Ising model on the honeycomb lattice: how to share the energy among clusters

The infinite honeycomb lattice consists of the integer points (x, y) with x − y not divisible by 3, with metric R² = x² + xy + y². Each site has a spin σ = ±1, and H = Σ J σᵢσⱼ − Σ h σᵢ, counting each pair once, with couplings labelled by symmetry class.

class | R² | example | pairs per site
1 | 1 | (1,0) to (0,1) | 3/2
2 | 3 | (2,0) to (0,1) | 3
3 | 4 | (−1,0) to (1,0) | 3/2
4 | 7 | (−2,0) to (0,1) | 3

Bound the ground-state energy per site, E₀, for (J₁, J₂, J₃, J₄, h) = (10, 8, −4, 7, 45), (8, 5, −1, 6, 13) and (8, 1, 2, −7, 5).

With spatial averages M = ⟨σ⟩ and C = ⟨σᵢσⱼ⟩, the energy per site is E = (3/2)J₁C₁ + 3J₂C₂ + (3/2)J₃C₃ + 3J₄C₄ − hM. If a cluster's energy ε averages to E over its symmetry images, then E₀ ≥ min ε. Equal shares divide each coefficient by the number of such terms in the cluster. Optimized shares, from a linear program, move weight between terms that are congruent under the lattice's symmetries. Consistent marginals also allow differences of congruent products that are not in H, which average to zero too. Every bound is checked exactly on all states. The clusters need not be nested, and a site's letter also stands for its value.

sites | cluster | terms in M, C₁, C₂, C₃, C₄ | states up to symmetry
6 | a (1,−1), b (1,0), c (2,0), d (−1,1), e (0,1), f (0,2) | 6, 5, 6, 2, 2 | 24
8 | a (1,0), b (2,0), c (−1,1), d (0,1), e (2,1), f (3,1), g (0,2), k (1,2) | 8, 8, 10, 3, 4 | 88
10 | a (0,−1), b (1,−1), c (−1,0), d (1,0), e (2,0), f (−1,1), g (0,1), k (2,1), l (0,2), m (1,2) | 10, 11, 14, 6, 6 | 288
12 | a (0,−2), b (2,−2), c (0,−1), d (1,−1), e (−2,0), f (−1,0), g (1,0), k (2,0), l (−1,1), m (0,1), o (−2,2), p (0,2) | 12, 12, 18, 9, 12 | 430

The 6-site cluster can be checked by hand. The table below lists its states up to symmetry, with their sums of the terms in M, C₁, C₂, C₃, C₄, and their energies.
For (10, 8, −4, 7, 45), equal shares for (M, C₁, C₂, C₃, C₄) are (−15/2, 3, 4, −3, 21/2), which gives ε₁ ≥ −47. Adding −(15/16)(a + c + d + f) + (15/8)(b + e) − (5/16)(ab + bc + de + ef) + (5/4)be − (91/24)(ac + df) + (91/48)(ae + bd + bf + ce) − (11/8)(abc + def) + (11/16)(abe + bce + bde + bef), which averages to 0, gives ε₁′ ≥ −95/3.
For (8, 5, −1, 6, 13), equal shares are (−13/6, 12/5, 5/2, −3/4, 9), which gives ε₂ ≥ −269/10. Adding −(5/6)(a + c + d + f) + (5/3)(b + e) + (3/5)(ab + bc + de + ef) − (12/5)be − (5/2)(ac + df) + (5/4)(ae + bd + bf + ce) − (1/2)(abc + def) + (1/4)(abe + bce + bde + bef), which averages to 0, gives ε₂′ ≥ −39/2.
For (8, 1, 2, −7, 5), equal shares are (−5/6, 12/5, 1/2, 3/2, −21/2), which gives ε₃ ≥ −418/15. Adding (5/24)(a + c + d + f) − (5/12)(b + e) − (1/5)(ac + df) + (1/10)(ae + bd + bf + ce), which averages to 0, gives ε₃′ ≥ −27.

abcdef | sums of its terms | 2ε₁ | 6ε₁′ | 60ε₂ | 2ε₂′ | 30ε₃ | 20ε₃′
++++++ | 6, 5, 6, 2, 2 | 18 | 54 | 1830 | 61 | −240 | −160
+++++− | 4, 3, 2, 0, 0 | −26 | −32 | 212 | 14 | 146 | 93
++++−+ | 4, −1, 2, 2, 2 | −20 | −152 | 626 | 7 | −682 | −446
++++−− | 2, 1, −2, 0, 0 | −40 | −190 | −416 | −18 | −8 | −1
+++−+− | 2, 1, 2, −2, −2 | −38 | −146 | −806 | −37 | 592 | 370
+++−−− | 0, 3, −2, −2, −2 | −28 | −190 | −858 | −39 | 726 | 468
++−++− | 2, 1, −2, 2, −2 | −94 | −190 | −1586 | −39 | 712 | 466
++−+−+ | 2, −3, 2, 0, 0 | −32 | −80 | −392 | −8 | −236 | −145
++−+−− | 0, −1, −2, 2, −2 | −76 | −190 | −1614 | −39 | 618 | 420
++−−++ | 2, 1, −2, −2, 2 | 14 | 134 | 754 | 39 | −728 | −494
++−−+− | 0, −1, −2, 0, 0 | −22 | −52 | −444 | −18 | −102 | −97
++−−−+ | 0, −1, −2, −2, 2 | 32 | 134 | 726 | 39 | −822 | −540
++−−−− | −2, 1, −2, 0, 0 | 20 | 62 | 104 | 12 | 92 | 49
+−++−+ | 2, −3, −2, 2, 2 | −34 | −190 | −2 | −39 | −836 | −540
+−++−− | 0, −1, −2, 0, 0 | −22 | −103 | −444 | −36 | −102 | −47
+−+−+− | 0, −5, 6, −2, −2 | −12 | −36 | −810 | −27 | 270 | 180
+−+−−− | −2, 1, 2, −2, −2 | 22 | 22 | −286 | −29 | 692 | 470
+−−+−− | −2, 1, −2, 2, −2 | −34 | −88 | −1066 | −39 | 812 | 566
+−−−+− | −2, −3, 2, 0, 0 | 28 | 106 | 128 | 14 | −136 | −95
+−−−−+ | −2, 1, −2, −2, 2 | 74 | 236 | 1274 | 39 | −628 | −394
+−−−−− | −4, 3, 2, 0, 0 | 94 | 289 | 1252 | 40 | 346 | 243
−+−−+− | −2, −3, −2, 2, 2 | 26 | 14 | 518 | −3 | −736 | −540
−+−−−− | −4, −1, 2, 2, 2 | 100 | 286 | 1666 | 59 | −482 | −346
−−−−−− | −6, 5, 6, 2, 2 | 198 | 594 | 3390 | 113 | 60 | 40

For (10, 8, −4, 7, 45), take σ = −1 only at (0,1), (2,1), with periods (2,2), (−2,4) (8-site 2×2 cell). Its moments (M, C₁, C₂, C₃, C₄) are (1/2, 0, 0, 1, 0), so E₀ ≤ −57/2. The table gives a lowest state of each cluster under equal shares, and its lower bounds. Gaps, in brackets, are relative to the ordering energy (a uniformly random configuration’s energy minus this one’s), 57/2. An entry “same” repeats the bound to its left.

sites | lowest state | equal | optimized | marginals
6 | ++−++− | −47 (65%) | −67/2 (18%) | −95/3 (11%)
8 | ++−−−−++ | −207/5 (45%) | −57/2 | same
10 | ++++−+++−+ | −2501/77 (14%) | −57/2 | same
12 | +++−+−−+−+++ | −41 (44%) | −57/2 | same

So E₀ = −57/2. On 6 sites equal shares pick ++−++−, which, averaged over the cluster's symmetries, gives ⟨ae⟩ = 0 but ⟨ac⟩ = −1, although these are congruent. On 6 sites optimized shares still allow +++−−− (1/6), ++−++− (1/3), ++−+−− (1/3) and +−++−+ (1/6), which give ⟨abe⟩ = 1/6 but ⟨abc⟩ = −1/2.

For (8, 5, −1, 6, 13), take σ = −1 only where x + y ≡ 0 mod 2 (4-site cell). Its moments are (0, −1/3, −1/3, 1, −1/3), so E₀ ≤ −33/2. Gaps, in brackets, are relative to the ordering energy, 33/2.

sites | lowest state | equal | optimized | marginals
6 | ++−+−− | −269/10 (63%) | −121/6 (22%) | −39/2 (18%)
8 | ++−−−−++ | −57/2 (73%) | −33/2 | same
10 | +−−−−++++− | −3683/154 (45%) | −33/2 | same
12 | ++−−+−−+−−++ | −49/2 (48%) | −33/2 | same

So E₀ = −33/2.

For (8, 1, 2, −7, 5), take σ = −1 only where x − y ≡ 1, 5 mod 9 (6-site cell). Its moments are (1/3, −1/3, 1/9, 1/9, 5/9), so E₀ ≤ −50/3. Gaps, in brackets, are relative to the ordering energy, 50/3.

sites | lowest state | equal | optimized | marginals
6 | +−++−+ | −418/15 (67%) | −27 (62%) | same
8 | +−−−+++− | −147/5 (76%) | −217/13 (0.15%) | −50/3
10 | +−−+++−−−+ | −2249/77 (75%) | −50/3 | same
12 | +−+−−−+++−+− | −25 (50%) | −50/3 | same

So E₀ = −50/3. On 6 sites equal shares pick +−++−+, which gives ⟨b⟩ = −1 but ⟨a⟩ = 1. On 8 sites optimized shares still allow ++++−+−+ (4/13), +++−−++− (2/13), +−−++−−+ (2/13), +−−++−−− (2/13), +−−+−++− (1/13) and +−−−+++− (2/13), which give ⟨abgk⟩ = −3/13 but ⟨adek⟩ = 5/13.

The linear programs for the two largest clusters took 0.2 s on 10 sites and 0.1 s on 12 sites.